Casimir bounds for Ni₄Cu₄ as an 8-site fragment of the face-centred cubic lattice

Sites 1, 2, 3, 8 are Ni²⁺ (s = 1); sites 4, 5, 6, 7 are Cu²⁺ (s = 1/2). H = Σ J Sᵢ·Sⱼ over 10 bonds (model values, cm⁻¹):
J = 40 on 1–5, 2–6, 3–6, 5–8
J = 20 on 3–5, 6–8
J = −20 on 4–6, 5–7
J = 4 on 1–3, 2–8
Bound E₀, the lowest of its 1296 energies, by splitting H into solvable pieces.

Bounds are rounded outwards (lower ones down, upper ones up). Gaps, the slack and its shares come from the printed numbers.

If H is a sum of pieces, E₀ is at least the sum of their lowest eigenvalues. S(A) sums the spins on the sites A, so S(A)² = Σ s(s+1) + 2Σ Sᵢ·Sⱼ. Two such spins of sizes a and b, coupled to c (written a ⊗ b → c), have S(A)·S(B) = [c(c+1) − a(a+1) − b(b+1)]/2. Images are under (1 2)(3 8)(4 7)(5 6).

Minimizing each bond, E₀ ≥ −2×4×1×(1 + 1) − 4×40×(1/2)×(1 + 1) − 2×20×(1/2)×(1 + 1) − 2×20×(1/2)×(1/2) = −226. That would need S₃·S(1,5,6) = −2 − 2×1 = −4, below its minimum −3.

A star is a site with some of its neighbours. A linear program shares the couplings among stars:
  20 S₅·S(1,3,8) ≥ −20×(1/2)×(3 + 1) = −40; likewise S₆·S(2,3,8)
  2 S₁·S(3,5) ≥ −2×1×(3/2 + 1) = −5; likewise S₂·S(6,8)
  2 S₃·S(1,6) ≥ −2×1×(3/2 + 1) = −5; likewise S₈·S(2,5)
  18 S₅·S(1,8) ≥ −18×(1/2)×(2 + 1) = −27; likewise S₆·S(2,3)
  −20 S₄·S₆ ≥ −20×(1/2)×(1/2) = −5; likewise S₅·S₇
Pairs in several pieces get their full J: 2×2 = 4 on 1–3; 20 + 18 + 2 = 40 on 1–5, 3–6 (and pairs equivalent by symmetry). So E₀ ≥ −2×40 − 2×5 − 2×5 − 2×27 − 2×5 = −164. No weights do better: ⟨Sᵢ·Sⱼ⟩ = −1.75 on 1–3, 2–8; −0.75 on 1–5, 2–6, 3–6, 5–8; −0.5 on 3–5, 6–8; 0.25 on 4–6, 5–7 obeys all such inequalities at this energy. But it makes S(1,3,5)² = 4.75 + 2×(−1.75 − 0.75 − 0.5) = −1.25, below its minimum 0.75.

Adding triangles:
  12 S₅·S(1,3,8) ≥ −12×(1/2)×(3 + 1) = −24; likewise S₆·S(2,3,8)
  2 S(1,3,5)² ≥ 2×(1/2)×(3/2) = 1.5; likewise S(2,6,8)²
  24 S₅·S(1,8) ≥ −24×(1/2)×(2 + 1) = −36; likewise S₆·S(2,3)
  4 S₅·S(3,8) ≥ −4×(1/2)×(2 + 1) = −6; likewise S₆·S(3,8)
  −20 S₄·S₆ ≥ −20×(1/2)×(1/2) = −5; likewise S₅·S₇
Pairs in several pieces get their full J: 24 + 12 + 4 = 40 on 1–5, 3–6; 12 + 2×4 = 20 on 3–5 (and pairs equivalent by symmetry). Subtract the squares' s(s+1) terms, 4×0.75 + 8×2 = 19. So E₀ ≥ −2×24 + 2×1.5 − 2×36 − 2×6 − 2×5 − 19 = −158. Bicliques such as S(3,8)·S(5,6) gain nothing.

S(A)², S(B)² and S(A)·S(B) commute, so mixed pieces are solvable too, bonded or not:
  20 S₅·S(1,3,8) + 1.5 S(1,3,8)² is least at 1/2 ⊗ 3 → 5/2: 20×(−2) + 1.5×12 = −22 [2 images]
  −3 S₃·S(2,8) + 0.5 S(2,8)² is least at 1 ⊗ 2 → 3: −3×2 + 0.5×6 = −3 [2 images]
  20 S₅·S(1,8) ≥ −20×(1/2)×(2 + 1) = −30; likewise S₆·S(2,3)
  −20 S₄·S₆ ≥ −20×(1/2)×(1/2) = −5; likewise S₅·S₇
Pairs in several pieces get their full J: 3 + 1 = 4 on 1–3; 2×20 = 40 on 1–5, 3–6; 3 − 3 = 0 on 1–8; 2×3 − 2×3 = 0 on 3–8 (and pairs equivalent by symmetry). Subtract the squares' s(s+1) terms, 11×2 = 22. So E₀ ≥ −2×22 − 2×3 − 2×30 − 2×5 − 22 = −142.

Any state's mean energy bounds E₀ from above. A collinear state with 4, 5, 6, 7 down frustrates 1–3, 2–8 and gives −4×20 − 2×10 − 2×5 + 2×4 = −102. In a coupled state Sᵢ acts as gᵢS(A) (projection theorem), with g = 1 at first. Joining A to B adds the energy K times the product S(A)·S(B), where K = Σ J gᵢgⱼ over the bonds between them:
  Align S(1,8) to 2: g = 1/2.
  Align S(2,3) to 2: g = 1/2.
  Align S(4,6) to 1: g = 1/2, inner bonds −20×0.25 = −5.
  Align S(5,7) to 1: g = 1/2, inner bonds −20×0.25 = −5.
  S(2,3) with S(4,6), 2 ⊗ 1 → 1: product (2 − 6 − 2)/2 = −3, K = 2×40×(1/2)×(1/2) = 20, energy −60; g scales by (6 − 3)/2 = 3/2 and −1/2.
  S(1,8) with S(5,7), 2 ⊗ 1 → 1: product (2 − 6 − 2)/2 = −3, K = 2×40×(1/2)×(1/2) = 20, energy −60; g scales by (6 − 3)/2 = 3/2 and −1/2.
  S(1,5,7,8) with S(2,3,4,6), 1 ⊗ 1 → 2: product (6 − 2 − 2)/2 = 1, K = 2×4×(3/4)×(3/4) + 2×20×(−1/4)×(3/4) = −3, energy −3.
So E₀ ≤ −2×5 − 2×60 − 3 = −133, with S = 2.

method | certified E₀ | relative gap to −137.89
10 bonds | ≥ −226.00 | 64%
+ 32 stars | ≥ −164.00 | 19%
+ 2 triangles | ≥ −158.00 | 15%
+ 1 biclique | ≥ −158.00 | 15%
8 pieces as above | ≥ −142.00 | 3.0%
SDP, ⟨O†O⟩ ≥ 0 for O linear in the spins (16 moments, <0.1 s) | ≥ −258.95 | 88%
SDP, O quadratic (176 moments, 0.1 s) | ≥ −138.13 | 0.17%
collinear | ≤ −102.00 | 26%
coupled | ≤ −133.00 | 3.5%
diagonalization (blocks ≤ 76, <0.1 s) | −137.90 to −137.89 | 0

Uncertified ⟨Sᵢ·Sⱼ⟩, averaged over images, in the ground state (coupled state in brackets): 0.877 (0.563) on 1–3, −0.731 (−0.750) on 1–5, −0.476 (−0.188) on 3–5, −0.718 (−0.750) on 3–6, 0.247 (0.250) on 4–6. The last split's slack, −137.89 + 142 = 4.11, divides among its pieces by how far their means in that state (from unrounded correlations) exceed their minima:
piece | mean | minimum | share with images
20 S₅·S(1,8) | −28.99 | −30 | 49%
20 S₅·S(1,3,8) + 1.5 S(1,3,8)² | −21.11 | −22 | 43%
−3 S₃·S(2,8) + 0.5 S(2,8)² | −2.90 | −3 | 5%
−20 S₄·S₆ | −4.948 | −5 | 3%

Diagonalization finds S = 2 for the ground state. It puts other total spins, led by 1, above −133.56, so at least 4.33 cm⁻¹ higher.